Ground state of a quantum graph with one independent loop and four Dirichlet ends

The wires are AC, BD, BE, CE, FG, FH, AO, CO, EO of length 1; AB, DF, DO of length 2. On each, the Hamiltonian is −d²/dx². At an end marked O, ψ = 0. At the vertices A to H, ψ is continuous and its outgoing slopes add up to zero. Bound the lowest level λ₁.

Bounds are rounded outwards (lower ones down, upper ones up), and the tabulated energies are rounded up. Gaps come from the printed bounds.

The total length is 15, and cutting DF, FG or FH would isolate a part from O, so rearrangement onto an interval with one free end gives λ₁ ≥ π²/900 ≥ 0.0109.

The torsion function w solves −w″ = 1. Its vertex values, named after the vertices, obey Σ(own − neighbour's)/ℓ = Σℓ/2, summed over a vertex's wires, of lengths ℓ:

5A − B − 2C = 4
−A + 5B − 2D − 2E = 4
−2A + 6C − 2E = 3
−2B + 4D − F = 5
−2B − 2C + 6E = 3
−D + 5F − 2G − 2H = 4
−2F + 2G = 1
−2F + 2H = 1

So (A, B, C, D, E, F, G, H) = (385, 737, 334, 968, 422, 1748, 1813, 1813)/130.

wire | ℓ | w, with x from the first end | maximum | ∫w | ∫w²
AB | 2 | 77/26 + 153x/65 − x²/2 | 5.669 at B | 9.297 | 44.5
AC | 1 | 77/26 + 7x/65 − x²/2 | 2.967 at x = 7/65 | 2.849 | 8.1
BD | 1 | 737/130 + 148x/65 − x²/2 | 7.446 at D | 259/39 | 44.4
BE | 1 | 737/130 − 25x/13 − x²/2 | 5.669 at B | 4.541 | 21.1
CE | 1 | 167/65 + 153x/130 − x²/2 | 3.246 at E | 2.991 | 9.0
DF | 2 | 484/65 + 4x − x²/2 | 13.45 at F | 21.559 | 238.4
FG | 1 | 874/65 + x − x²/2 | 13.946 at G | 13.779 | 189.9
FH | 1 | 874/65 + x − x²/2 | 13.946 at H | 13.779 | 189.9
AO | 1 | 77/26 − 32x/13 − x²/2 | 77/26 at A | 61/39 | 3.2
CO | 1 | 167/65 − 269x/130 − x²/2 | 2.569 at C | 1.368 | 2.4
DO | 2 | 484/65 − 177x/65 − x²/2 | 7.446 at D | 8.113 | 42.2
EO | 1 | 211/65 − 357x/130 − x²/2 | 3.246 at E | 1.706 | 3.8

For a positive function, the least value of −w″/w is a lower bound (Barta), so λ₁ ≥ 1/max w ≥ 0.07170. As a trial state, w gives λ₁ ≤ ∫w/∫w² ≈ 88.19/796.9, at most 0.1107.

A bound on λ₂ comes from the trace of the Green function. Between vertices it is the inverse R of the conductance matrix, and 130R has the lower triangle

A: 70
B: 30 102
C: 30 24 63
D: 20 68 16 132
E: 20 42 29 28 67
F: 20 68 16 132 28 392
G: 20 68 16 132 28 392 522
H: 20 68 16 132 28 392 392 522

Setting ψ = 0 at all vertices lowers no level, and reduces Σ1/λₙ by T = Σℓ(Rᵤᵤ + Rᵤᵥ + Rᵥᵥ)/3 = (404 + 163 + 302 + 211 + 159 + 1312 + 1306 + 1306 + 70 + 63 + 264 + 67)/390 = 5627/390. It leaves the lowest levels π²/4 and π²/4. So 1/λ₁ ≤ T + 4/π², or λ₁ ≥ 0.06741, and 1/λ₂ ≤ T + 8/π² − 1/0.1107, or λ₂ ≥ 0.161.

With more digits, the energy of w is 88.188/796.90 ≈ 0.11066, and its variance is 15/796.90 − 0.11066² ≈ 0.00658. Temple's bound is 0.11066 − 0.00658/(0.161 − 0.11066), which leaves nothing. Each further step solves −v″ = w and replaces w by v. The table gives its energy and variance, and Temple's bound both with λ₂ ≥ 0.161 and with λ₂ ≥ 0.437, which an exact count of levels proves.

step | upper | variance | lower, with 0.161 | with 0.437 | smaller gap/upper | time so far
1 | 0.1107 | 0.00658 | no bound | 0.0905 | 18% | <1 ms
2 | 0.09839 | 0.000217 | 0.09492 | 0.09774 | 0.66% | 2 ms
3 | 0.0977893 | 1.07×10⁻⁵ | 0.097620 | 0.097757 | 0.033% | 3 ms
4 | 0.097759461 | 5.3×10⁻⁷ | 0.0977510 | 0.0977578 | 0.0017% | 5 ms